Jaynes–Cummings–Hubbard model on the Lieb lattice at filling 1

Each site of the infinite Lieb lattice (A sites at the corners of squares and B sites on their edges) holds any number of photons a, and one two-level atom with lowering operator σ, so that n = a†a + σ†σ counts excitations. An A site (1/3 of all) has 4 neighbours, and a B site has 2 neighbours.
H = −Σ_⟨ij⟩ K_ij + Σ u_i, with K_ij = a_i†a_j + h.c. and u = −40(a†σ + σ†a).
Bound e, the lowest energy per site at mean density ⟨n⟩ = 1.

Bounds and percentage ranges are rounded outwards (lower ends down, upper ends up). Gaps and other percentages come from the printed numbers.

Anderson's bound writes H as a sum of overlapping cluster Hamiltonians h, each at least its lowest level. A chemical potential handles the density: replacing u by v = u + 30n shifts e by 30. Each h conserves N = Σ n, so small N can be diagonalized (levels at or near the minimum are rounded down, to certified floors). For the tail of large N, h is bounded by a sum of one-site floors, since ±K_ij ≤ n_i + n_j, and a tangent to the lower polariton, −40√n, gives u ≥ −30 − (40/3)n.
A bond, from A to B, has h = −K₁₂ + ¼v₁ + ½v₂. For N = 0…4 the lowest levels are 0, −5.1072, −7.6648, −4.8107, −1.093. For whole n the floor is (19/6)n − 7.5 ≥ 3n − 7.5 on A and (22/3)n − 15 ≥ 3n − 15 on B, so h ≥ 3N − 22.5, which is at least −7.5 from N = 5 on. So e ≥ −30 + 4/3 × (−7.6648) ≥ −40.2198.

Trial states bound e from above. The best Gutzwiller product of one-site states that was found has n = 1. On-site energy −40 and hopping 0 give e ≤ −40.0000. Products of clusters of 2 and 1 sites, holding 1/4 of the bonds, give −40.0207. Those of 4 sites, holding 9/16 of the bonds, give −40.0469. A pair gas starts from n = 1 everywhere, each site in its lowest state, with energy −40. Exciting a bond to the normalized first-order correction to its two sites costs Δ = 400/17, with matrix element τ = 1.213. Let ψ be the square root of a distribution that excites disjoint bonds with weight y² each, y = 0.051. As ψ ≥ 0 and no off-diagonal element of H is positive, other hops can be dropped, and a bond that is excited with probability w adds at most w(Δ − 2τ/y). The monomer–dimer recursion gives w ≥ 0.002567. With 4/3 bonds per site that adds at most −0.0822, so e ≤ −40.0822.

In the table, a cluster's bonds first have equal weights within a class, each with its share of its ends. Then each u, n and bond gets its own weight. The chemical potential is optimized for every entry. Sectors up to the listed N (lower for a row's smaller clusters) are certified one by one, on symmetric states, which hold the lowest level by Perron–Frobenius. A star is all the bonds at one site. A double star is a bond and every bond that touches it. An asterisk means that the tail's floor is reached, so a higher N could do better. Gaps from the reweighted bounds to −40.0822 are relative to T = 0.163, the size of the retained hopping energy in the pair gas.
clusters | sites | N ≤ | states in the largest sector | e ≥ (equal) | e ≥ (reweighted) | gap | seconds
bonds | 2 | 18 | 72 | −40.2193 | −40.2193 | 84% | 0.1
pairs of adjacent bonds | 3, 3 | 16 | 529 | −40.1512 | −40.1272* | 28% | 2
stars | 5, 3 | 26 | 31857 | −40.1206 | −40.1023* | 12% | 20
double stars | 6 | 18 | 210781 | −41.0406* | −40.0965* | 8.8% | 180

For the double stars, leaving the weights of n, of u or of the bonds unoptimized gives −40.1060, −40.1090 or −40.1066. With all weights free, also making equivalent sites agree on every P(n) up to n = 4 gives −40.0884. Thus −40.0884 ≤ e ≤ −40.0822, and the Gutzwiller bound is too high by 50% to 55% of T.

With the hopping scaled by s, using reweighted pairs of adjacent bonds (the Gutzwiller bound stays at −40):
s | e ≥
1/4 | −40.0075
1/2 | −40.0304 (limited by the tail)
3/4 | −40.0693 (limited by the tail)
5/4 | −40.2010 (limited by the tail)
3/2 | −40.2953
2 | −40.5470
As e is concave in s, the true hopping energy at s = 1 is at least (−40.2953 + 40.0822)/0.5 = −0.4262 and at most (−40.0822 + 40.0304)/0.5 = −0.1036.